Enclosing the natural occupation numbers of SiH₂F⁻

SiH₂F⁻ has the mirror plane yz, with z pointing from Si to F and the SiH₂ bisector tilted by ω from −z towards +y. It has Si–H = 1.58 Å, Si–F = 1.72 Å, ∠HSiH = 90° and ω = 78°. Ĥ is the Coulomb Hamiltonian of 14 electrons (12 more are frozen) in 10 orbitals: 6a′² 7a′² 8a′² 2a″² 9a′² 3a″² 10a′² of Hartree–Fock (RHF) in aug-cc-pVDZ, and the 3 virtual combinations closest to the STO-3G space. Its rounded integrals define a finite-basis problem, not the continuum one. Energies are in mEh, with totals counted from E(RHF) = −389.571 Eh. The Fock levels are 6a′ −1330 (93% on F), 7a′ −509 (57% on F), 8a′ −417 (91% on F), 2a″ −415 (93% on F), 9a′ −358, 3a″ −213 (69% on H), 10a′ −80 (81% on Si), 11a′ 585 (84% on Si), 4a″ 612 (68% on Si) and 12a′ 722 (60% on Si). Percentages are uncertified weights of orbitals on sets of like atoms and, below, of vectors in excitations i → a of the RHF determinant (only the largest are listed).

ψ is the lowest of 2528 ¹A′ states (in Cs), and n₁ ≥ … ≥ n₁₀ are the eigenvalues of its spin-summed one-electron density matrix. Given sharp floors L under its energy and β under the next level, bound them from the energies E and occupations of trial states φ: Ritz vectors in the Hartree–Fock determinant's Krylov spaces. Bounds are rounded outwards. Widths are taken from the printed bounds; other table entries, intermediate steps and diagnostics use unrounded values.

As an exception, sums of occupations come from their rounded bounds. The margin (±) from Weyl's inequality is rounded up.

The second ¹A′ level (93% 10a′ → 11a′), rounded down, is β = 347. A verified Cholesky factorization of Ĥ − β plus a rank-one term proves that only ψ lies below it (this step needs the whole matrix, and is not timed below). A converged Temple bound gives L ≈ −36.71844. By Eckart, the angle between φ and ψ has sin²θ ≤ (E − L)/(β − L). Half of any orbital's occupation is a probability, sin²α, and no measurement separates two states by more than their angle, so α moves by at most θ. By min–max this holds for each n_k.

Krylov 4 lies 0.35889 above L, so θ ≤ arcsin √(0.35889/383.718) ≈ 0.03059. Its n₈ = 0.0204 has α = 0.1011, so ψ's lies between 2 sin²(0.1011 − θ) and 2 sin²(0.1011 + θ), in [0.009, 0.035]. Its n₇ = 1.9821 has α = 1.4760, so ψ's lies between 2 sin²(1.4760 − θ) and 2 sin²(1.4760 + θ), in [1.968, 1.992]. Weyl's inequality with the trace distance gives only n₈ = 0.0204 ± 0.0612, which does not even prove it positive. The last column divides by the uncertified true n₈ = 0.0219.
φ | dimension | ms to find φ | E − L | θ ≤ | true θ (uncertified) | n₇ of φ | of ψ | n₈ of φ | of ψ | width/n₈
RHF | 1 | <0.1 | 36.7 | 0.315 | 0.17 | 2 | [1.808, 2] | 0 | [0, 0.192] | 8.8
Krylov 2 | 2 | 16 | 5.10 | 0.116 | 0.060 | 1.9890 | [1.928, 2] | 0.0152 | [0, 0.082] | 3.7
Krylov 4 | 4 | 29 | 0.359 | 0.0306 | 0.018 | 1.9821 | [1.968, 1.992] | 0.0204 | [0.009, 0.035] | 1.2
Krylov 6 | 6 | 42 | 0.0595 | 0.0125 | 0.0077 | 1.9808 | [1.9756, 1.9854] | 0.0218 | [0.016, 0.028] | 0.55
Krylov 8 | 8 | 58 | 0.0153 | 0.00631 | 0.0042 | 1.9808 | [1.9782, 1.9832] | 0.0219 | [0.0193, 0.0247] | 0.25
Krylov 12 | 12 | 83 | 0.000916 | 0.00155 | 0.0011 | 1.9810 | [1.9803, 1.9816] | 0.0219 | [0.0212, 0.0226] | 0.064
Krylov 16 | 16 | 110 | 4.26×10⁻⁵ | 0.000334 | 0.00021 | 1.9810 | [1.98084, 1.98111] | 0.0219 | [0.02174, 0.02203] | 0.013

With Krylov 16's θ ≤ 0.000334:
occupation | φ's natural orbital | in φ | α | in ψ
n₁ | 87% 6a′ | 1.99993 | 1.56496 | [1.999923, 1.999940]
n₂ | 93% 8a′ | 1.99930 | 1.55203 | [1.999270, 1.999321]
n₃ | 97% 2a″ | 1.99870 | 1.54526 | [1.998662, 1.998731]
n₄ | 82% 7a′ | 1.99225 | 1.50849 | [1.99216, 1.99233]
n₅ | 54% 9a′ | 1.98883 | 1.49599 | [1.98872, 1.98893]
n₆ | 51% 10a′ | 1.98422 | 1.48187 | [1.98410, 1.98435]
n₇ | 97% 3a″ | 1.98098 | 1.47312 | [1.98084, 1.98111]
n₈ | 100% 4a″ | 0.02188 | 0.10479 | [0.02174, 0.02203]
n₉ | 98% 12a′ | 0.01971 | 0.09943 | [0.01957, 0.01984]
n₁₀ | 98% 11a′ | 0.01421 | 0.08439 | [0.01409, 0.01433]

The weak occupations, from n₈ on, add up to [0.05540, 0.05620], while 14 less the others gives [0.0552, 0.0564]. Between 0.02 and 1.98, a common rule for choosing active orbitals, lies n₈, and provably no others. Lowering L by 0.1 would widen n₈ to [0.015, 0.030], by 1 to [0.005, 0.049] and by 10 to [0, 0.138].

Varying Si–F, with new orbitals, Krylov 16 gives:
Si–F | E − L | β − L | θ ≤ | n₇ of φ | of ψ | n₈ of φ | of ψ
1.50 Å | 3.95×10⁻⁵ | 445 | 0.000299 | 1.9828 (3a″) | [1.98270, 1.98293] | 0.0201 (4a″) | [0.02001, 0.02026]
1.72 Å | 4.26×10⁻⁵ | 384 | 0.000334 | 1.9810 (3a″) | [1.98084, 1.98111] | 0.0219 (4a″) | [0.02174, 0.02203]
2.00 Å | 5.28×10⁻⁵ | 300 | 0.000421 | 1.9793 (3a″) | [1.97915, 1.97950] | 0.0233 (4a″) | [0.02315, 0.02352]
2.30 Å | 0.000177 | 240 | 0.000858 | 1.9781 (3a″) | [1.97775, 1.97847] | 0.0244 (4a″) | [0.02405, 0.02482]
2.80 Å | 0.000626 | 195 | 0.00180 | 1.9705 (10a′) | [1.9696, 1.9714] | 0.0257 (4a″) | [0.0248, 0.0265]

So n₈ rises at each step up to 2.30 Å.